Is there a complete gap above band 1 of a centred rectangular lattice with plane group cm?

An atom in the infinite continuum has H = −∇² + V with

V = −3 cos x sin y − cos 2x sin 2y.

The coordinates are the phases bᵢ·r of the conventional cell's reciprocal basis, so ∇² = ∂x² + 1.5∂y², with energies in units of ħ²b₁²/2m. Reciprocal vectors G = (h, j) have integer entries with h + j even, and |G|² = h² + 1.5j². Bound Δ = min E₂(k) − max E₁(k), over the whole Brillouin zone of the primitive cell.

Bounds are rounded outwards (lower ones down, upper ones up), and squared distances are rounded up. Percentages and bounds on Δ come from the printed numbers, unless marked “before rounding” or “by slope”.

Term by term V ≥ −(3×1 + 1×1) = −4, and subdividing the cell proves V ≥ v = −3.49. Treated as separate oscillators (uncertified), the wells give Δ ≈ 3.4.

well at (in units of π) | per primitive cell | V | curvatures κ | quanta √(2κ) | lowest level
(0, 0.36) | 1 | −3.48 | 5.79, 8.69 | 3.40, 4.17 | 0.31

Symmetry and time reversal leave 1/4 of the zone, a quadrilateral with corners Γ = (0, 0), (1, 0), (1, 1/6) and (0, 5/6), where |k|² ≤ 25/24. Plane waves up to a cutoff give upper bounds. On the rest H(k) ≥ d(G) = (|G| − |k|max)² − 3.49. If every d exceeds 1.9, subtracting Σ V|G⟩⟨G|V/(d − 1.9) over them (Schur) gives a lower matrix, whose levels below 1.9 are lower bounds at every k. Where a coarse search puts the edges, the two matrices give:

G² up to | waves | least d | E₁ at (1, 0) | E₂ at (1, 0)
6 | 9 | (√10 − 1.02)² − 3.49 ≈ 1.1 | ≤ −0.38, no lower bound | ≤ 0.87, no lower bound
16 | 23 | (√22 − 1.02)² − 3.49 ≈ 10.0 | [−0.512, −0.500] | [0.7180, 0.7279]
38.5 | 51 | (√40 − 1.02)² − 3.49 ≈ 24.6 | [−0.50589, −0.50584] | [0.72229, 0.72231]

With 51 waves, the symmetry points and corners show that Δ ≤ 0.73 + 0.51 = 1.24:

k | levels for V = 0 | E₁ | E₂
Γ | 0, 5/2 (×4) | [−0.83, −0.82] | [1.78, 1.79]
(1/2, 1/2) | 5/8 (×2) | [−0.66, −0.65] | [0.79, 0.80]
(1, 0) | 1 (×2) | [−0.51, −0.50] | [0.72, 0.73]
(1, 1/6) | 25/24 (×3) | [−0.53, −0.52] | [0.76, 0.77]

In between, use that H(k) − |k|² is affine in k. Cut the domain into six cells and freeze the lowest state of each centre. Its energy is at least E₁ and convex in k, so the corners prove E₁ ≤ −0.31, as the worst cell keeps the better bound that the same test gave on a larger cell, from which it was cut:

corners | top Ritz value there | bound kept from a larger cell
Γ, (1/2, 1/12), (1/2, 1/2) | −0.71, −0.66, −0.46 | –
Γ, (1/2, 1/2), (0, 5/12) | −0.71, −0.46, −0.68 | –
Γ, (1, 0), (1/2, 1/12) | −0.67, −0.19, −0.68 | −0.31 on Γ, (1, 0), (1, 1/6)
(0, 5/12), (1/2, 1/2), (0, 5/6) | −0.62, −0.55, −0.39 | –
(1/2, 1/12), (1, 0), (1, 1/6) | −0.53, −0.44, −0.45 | –
(1/2, 1/12), (1, 1/6), (1/2, 1/2) | −0.58, −0.37, −0.57 | –

For E₂, cut the domain afresh, and in each cell add to the lower matrix a large multiple of the projector on the centre's lowest state. That has rank one, so the least eigenvalue μ is still at most E₂. For any point c, μ − |k − c|² is concave in k, so its least value at the corners bounds the whole cell. With rounded entries this gives E₂ ≥ 0.55:

corners | μ there | c | squared distance to c | least difference
Γ, (1/2, 0), (1/2, 1/12) | 1.73, 1.11, 1.06 | (1/2, 1/12) | 0.27, 0.02, 0 | 1.06
Γ, (1/2, 1/12), (1/2, 1/2) | 1.72, 1.08, 0.62 | (1/2, 1/2) | 0.63, 0.27, 0 | 0.62
Γ, (1/2, 1/2), (0, 5/6) | 1.72, 0.67, 0.73 | (0.29, 0.64) | 0.70, 0.08, 0.15 | 0.58
(1/2, 0), (1, 0), (1/2, 1/12) | 1.09, 0.55, 1.06 | (1, 0) | 0.25, 0, 0.27 | 0.55
(1/2, 1/12), (1, 0), (1, 1/6) | 0.94, 0.67, 0.70 | (1, 0.02) | 0.26, 0.01, 0.04 | 0.66
(1/2, 1/12), (1, 1/6), (1/2, 1/2) | 1.00, 0.62, 0.78 | (0.85, 0.27) | 0.18, 0.04, 0.21 | 0.57

Conversely, E₁ ≥ −0.505885 at (1, 0) and E₂ ≤ 0.722307 there too, so Δ ≤ 1.228192. The slack is the distance to that, as a share of its size. Now bisect the worst cell repeatedly, each half keeping its parent's bound if that is better. Here the corner values and distances aren't rounded. For comparison, the last column uses only that √(E + 3.49) has slope at most 1 in k, with at least as many cells.

cells | max E₁ ≤ | min E₂ ≥ | Δ ≥ | slack | time | Δ ≥, by slope
2 + 2 | −0.12 | 0.13 | 0.25 | 80% | 14 ms | −3.61
6 + 6 | −0.31 | 0.55 | 0.86 | 30% | 56 ms | −2.02
24 + 24 | −0.487 | 0.708 | 1.195 | 2.7% | 0.2 s | −0.06
100 + 100 | −0.505843 | 0.722292 | 1.228135 | 0.0046% | 1.0 s | 0.72

So 1.228135 ≤ Δ ≤ 1.228192, and the gap is complete. Before rounding, the cutoff's uncertainty in the two levels behind the upper bound makes up nearly all of this interval. Discarding the cells whose bounds rule them out puts the maximum within 0.21 of (1, 0) and the minimum within 0.012 of (1, 0), up to symmetry. The oscillator estimate is about 2.8 times the gap.

The same proof at other depths gives:

V scaled by | max E₁ | min E₂ | Δ
0.25 | [0.78, 0.79] | [0.77, 0.78] | [−0.02, 0.00]
0.5 | [0.39, 0.40] | [0.84, 0.85] | [0.44, 0.46]
0.75 | [−0.04, −0.03] | [0.84, 0.85] | [0.87, 0.89]
1 | [−0.505885, −0.505843] | [0.722292, 0.722307] | [1.228135, 1.228192]